Casimir inequalities for a spin-(2, 1, ½) Heisenberg strip with three sites, two triangles and two squares per cell

Each cell n ∈ ℤ has spins aₙ, bₙ and cₙ of lengths 2, 1 and ½ (ħ = 1), and

H = Σₙ [aₙ·bₙ + aₙ·cₙ + aₙ·aₙ₊₁ + bₙ·cₙ + bₙ·bₙ₊₁ + cₙ·aₙ₊₁].

Bound the ground-state energy per cell, e, in exact rationals by adding angular momenta.

Bounds and percentage ranges are rounded outwards (lower ends down, upper ends up), but a fraction's decimal after ≈ is rounded to the nearest. The gap and percentages come from the printed bounds.

Averaged over n, let x = ⟨aₙ·bₙ⟩, y = ⟨aₙ·cₙ⟩, z = ⟨aₙ·aₙ₊₁⟩, u = ⟨bₙ·cₙ⟩, v = ⟨bₙ·bₙ₊₁⟩ and w = ⟨cₙ·aₙ₊₁⟩, so that e = x + y + z + u + v + w. A block here is two groups of spins, with one coupling inside each and one between them. The pairs in a group of total length A add up to [A(A + 1) − Σs(s + 1)]/2, and groups of lengths A ≥ B have a scalar product in [−B(A + 1), AB]. A block's lowest level is a linear inequality on the means, and a linear program combines these.

Single bonds give x ≥ −3, y ≥ −3/2, z ≥ −6, u ≥ −1, v ≥ −2 and w ≥ −3/2, so e ≥ −3 − 3/2 − 6 − 1 − 2 − 3/2 = −15.

Blocks of three spins:
- With b₁ + c₁ of length ½ or 3/2, a₁·(b₁ + c₁) + 2 b₁·c₁ is at least −3/2 − 2 = −7/2 or −9/2 + 1 = −7/2, so x + y + 2u ≥ −7/2 (the last optimum had −13/2).
- b₂·(b₁ + a₂) ≥ −1×(3 + 1), so x + v ≥ −4 (was −5).
- (a₁ + c₁ + a₂)² ≥ 3/4 (spin ½ or more) puts its three pairs' sum at or above (3/4 − 2×6 − 3/4)/2, so y + z + w ≥ −6 (was −9).
- a₂·(a₁ + a₃) ≥ −2×(4 + 1), so z ≥ −5 (was −6).
- c₁·(b₁ + a₂) ≥ −½×(3 + 1), so u + w ≥ −2 (was −5/2).
- b₂·(b₁ + b₃) ≥ −1×(2 + 1), so v ≥ −3/2 (was −2).
Then e = (1/3)(x + y + 2u) + (2/3)(x + v) + (2/3)(y + z + w) + (1/3)z + (1/3)(u + w) + (1/3)v ≥ −7/6 − 8/3 − 4 − 5/3 − 2/3 − 1/2 = −32/3 ≈ −10.6667. An optimal point is x = −5/2, y = 1/3, z = −5, u = −2/3, v = −3/2, w = −4/3.

Blocks of four spins:
- With a₁ + c₁ of length 3/2 or 5/2, 5 (a₁ + c₁)·(b₁ + a₂) + 8 a₁·c₁ is at least −30 − 12 = −42 or −50 + 8 = −42, so 5x + 8y + 5z + 5u + 5w ≥ −42 (was −269/6).
- a₂·(a₁ + b₂ + a₃) ≥ −2×(5 + 1), so x + 2z ≥ −12 (was −25/2).
- b₂·(b₁ + a₂ + b₃) ≥ −1×(4 + 1), so x + 2v ≥ −5 (was −11/2).
- a₂·(a₁ + c₁ + a₃) ≥ −2×(9/2 + 1), so 2z + w ≥ −11 (was −34/3).
- b₂·(b₁ + c₂ + b₃) ≥ −1×(5/2 + 1), so u + 2v ≥ −7/2 (was −11/3).
Then e = (1/8)(5x + 8y + 5z + 5u + 5w) + (1/32)(x + 2z) + (11/32)(x + 2v) + (5/32)(2z + w) + (5/32)(u + 2v) + (7/32)(u + w) ≥ −21/4 − 3/8 − 55/32 − 55/32 − 35/64 − 7/16 = −643/64 ≈ −10.0469. An optimal point is x = −9/4, y = 29/64, z = −39/8, u = −3/4, v = −11/8, w = −5/4.

Blocks of up to five spins:
- a₂·(a₁ + c₁ + b₂ + a₃) ≥ −2×(11/2 + 1), so x + 2z + w ≥ −13 (was −53/4).
- b₂·(b₁ + a₂ + c₂ + b₃) ≥ −1×(9/2 + 1), so x + u + 2v ≥ −11/2 (was −23/4).
- With a₁ + a₂ of length 0, 1, 2, 3 or 4, 4 c₁·(a₁ + a₂) + a₁·a₂ is at least −6, −9, −9, −8 or −6, so 4y + z + 4w ≥ −9.
Then e = (7/76)(5x + 8y + 5z + 5u + 5w) + (3/76)(x + 2z + w) + (1/2)(x + u + 2v) + (5/76)(4y + z + 4w) + (15/76)(2z + w) + (3/76)(u + w) ≥ −147/38 − 39/76 − 11/4 − 45/76 − 165/76 − 3/38 = −379/38 ≈ −9.9737. An optimal point is x = −2, y = 21/76, z = −92/19, u = −13/19, v = −107/76, w = −25/19. Such blocks of six gain nothing in x, y, z, u, v and w alone.

Bring in the uncoupled p = ⟨bₙ·aₙ₊₁⟩, which must cancel in the end:
- With a₁ + b₁ + a₂ of length 0, 1, 2, 3, 4 or 5, 4 c₁·(a₁ + b₁ + a₂) + a₁·b₁ + a₁·a₂ + b₁·a₂ is at least −7, −10, −10, −9, −7 or −4, so x + 4y + z + 4u + 4w + p ≥ −10.
- b₁·a₂ ≤ 1×2, so p ≤ 2.
Then e = (1/4)(x + 4y + z + 4u + 4w + p) + (3/8)(x + 2z) + (3/8)(x + 2v) + (1/4)v − (1/4)p ≥ −5/2 − 9/2 − 15/8 − 3/8 − 1/2 = −39/4 = −9.75. An optimal point is x = −2, y = 1/4, z = −5, u = −1/2, v = −3/2, w = −1, p = 2.

Bring in the uncoupled q = ⟨aₙ·bₙ₊₁⟩, r = ⟨aₙ·cₙ₊₁⟩ and t = ⟨aₙ·aₙ₊₂⟩, which must cancel in the end:
- With a₁ + b₂ + c₂ + a₃ of length ½, 3/2, 5/2, 7/2, 9/2 or 11/2, 11 a₂·(a₁ + b₂ + c₂ + a₃) + 4 (a₁·b₂ + a₁·c₂ + a₁·a₃ + b₂·c₂ + b₂·a₃ + c₂·a₃) is at least −89/2, −143/2, −89, −97, −101 or −101, so 11x + 11y + 22z + 4u + 4w + 4p + 4q + 4r + 4t ≥ −101.
- Of the 12 choices of length for a₁ + b₂ + a₃ and a₂ + c₂, 10 (a₂ + c₂)·(a₁ + b₂ + a₃) + 3 (a₁·b₂ + a₁·a₃ + b₂·a₃) + 24 a₂·c₂ is least at (4, 3/2), (5, 3/2) and (5, 5/2), the first giving −75 + 9 − 36 = −102, so 10x + 24y + 20z + 10u + 10w + 3p + 3q + 10r + 3t ≥ −102.
- With a₁ + b₂ and c₂ + a₃ of lengths (1, 3/2), (1, 5/2), (2, 3/2), (2, 5/2), (3, 3/2) or (3, 5/2), −10 (a₁ + b₂)·(c₂ + a₃) + 5 a₁·b₂ + 12 c₂·a₃ is at least −48, −28, −53, −43, −53 or −53, so −10u + 12w − 10p + 5q − 10r − 10t ≥ −53.
- With c₂ + a₃ of length 3/2 or 5/2, −5 a₁·(c₂ + a₃) + 4 c₂·a₃ is at least −15 − 6 = −21 or −25 + 4 = −21, so 4w − 5r − 5t ≥ −21.
- With a₁ + a₃ of length 0, 1, 2, 3 or 4, −4 b₂·(a₁ + a₃) + a₁·a₃ is at least −6, −9, −11, −12 or −12, so −4p − 4q + t ≥ −12.
Then e = (213/1465)(x + 4y + z + 4u + 4w + p) + (257/10255)(11x + 11y + 22z + 4u + 4w + 4p + 4q + 4r + 4t) + (61/10255)(10x + 24y + 20z + 10u + 10w + 3p + 3q + 10r + 3t) + (57/2930)(x + 2z + w) + (521/1465)(x + u + 2v) + (423/2930)(x + 2v) + (213/2930)(2z + w) + (71/7325)(−10u + 12w − 10p + 5q − 10r − 10t) + (92/7325)(4w − 5r − 5t) + (61/1465)(−4p − 4q + t) ≥ −426/293 − 25957/10255 − 6222/10255 − 741/2930 − 5731/2930 − 423/586 − 2343/2930 − 3763/7325 − 1932/7325 − 732/1465 = −14063/1465 ≈ −9.5993.

All two-group blocks of up to six among seven consecutive spins (ordered a₁, b₁, c₁, a₂, …), with 18 unknowns, give e ≥ −37/4 = −9.25 from 9 inequalities, a separate certificate that is not printed. The uncoupled p, q, r and t were picked with hindsight, by trying subsets of the means in this program's certificate.

From above, take products of blocks in which two groups at full length are coupled to their least total spin. The projection theorem gives the moments, and a bond between blocks has their product. Periods of 1, 2 and 3 cells were searched.
- Single spins, repeated every two cells: point a₁, c₁, b₂ up and b₁, a₂, c₂ down. Then x = −2, y = 1, z = −4, u = −1/2, v = −1 and w = −1, so e ≤ −15/2 = −7.5.
- Pairs: nothing lower was found.
- Up to four spins, repeated every two cells: couple b₁ + a₂ (spin 3) with c₁ to total spin 5/2, pointing down, so that ⟨b₁·c₁⟩ = −2/3, ⟨c₁·a₂⟩ = −4/3, ⟨bᶻ₁⟩ = −20/21, ⟨aᶻ₂⟩ = −40/21 and ⟨cᶻ₁⟩ = 5/14; likewise b₂ + a₃ with c₂, pointing up. Then x = −800/441, y = 100/147, z = −1600/441, u = −2/3, v = −400/441 and w = −4/3, so e ≤ −3382/441 ≈ −7.6689.

Numerically, weighted clusters of 8 spins certify e ≥ −9.167 (0.6 s for the best cluster tried), and a matrix-product state of bond dimension 32 certifies e ≤ −8.812 (1 s). The gap between the rational bounds −37/4 (from all two-group blocks) and −3382/441 is 1.58, about 18% of |e| ≈ 8.812. By the numerical bounds, the rational lower bound's own error is 5 to 28% of that gap.

The matrix-product state has x = −2.306, y = 0.907, z = −4.393, u = −0.621, v = −1.138, w = −1.261, p = 1.910, q = 1.803, r = −0.748 and t = 3.316 (uncertified). Its excess over −14063/1465, which includes its own error, is the sum of each inequality's slack times its multiplier:

inequality | slack | multiplier | product
x + 4y + z + 4u + 4w + p ≥ −10 | 1.311 | 213/1465 | 0.191
11x + 11y + 22z + 4u + 4w + 4p + 4q + 4r + 4t ≥ −101 | 6.561 | 257/10255 | 0.164
10x + 24y + 20z + 10u + 10w + 3p + 3q + 10r + 3t ≥ −102 | 7.635 | 61/10255 | 0.045
x + 2z + w ≥ −13 | 0.647 | 57/2930 | 0.013
x + u + 2v ≥ −11/2 | 0.297 | 521/1465 | 0.106
x + 2v ≥ −5 | 0.418 | 423/2930 | 0.060
2z + w ≥ −11 | 0.953 | 213/2930 | 0.069
−10u + 12w − 10p + 5q − 10r − 10t ≥ −53 | 8.313 | 71/7325 | 0.081
4w − 5r − 5t ≥ −21 | 3.116 | 92/7325 | 0.039
−4p − 4q + t ≥ −12 | 0.464 | 61/1465 | 0.019

These products, from the rounded means, add up to 0.787.

With coupling J on the w bonds, e = x + y + z + u + v + Jw. Keep to coupled pairs. Other blocks then matter too:
- a₂·(a₁ + c₂ + a₃) ≥ −2×(9/2 + 1), so y + 2z ≥ −11.

J | optimal x, y, z, u, v, w | e ≥
0 to 5/11 | −2, −1, −5, −1/4, −3/2, 9/20 | −39/4 + (9/20)J
5/11 to 5/8 | −2, −1/2, −5, −1/2, −3/2, −1/10 | −19/2 − (1/10)J
5/8 to 13/16 | −2, 1/16, −5, −1/2, −3/2, −1 | −143/16 − J
13/16 to 37/40 | −2, 7/72, −89/18, −1/2, −3/2, −10/9 | −637/72 − (10/9)J
37/40 to 43/28 | −2, 21/76, −92/19, −13/19, −107/76, −25/19 | −329/38 − (25/19)J
43/28 to 4 | −5/2, 3/8, −9/2, −1/2, −5/4, −3/2 | −67/8 − (3/2)J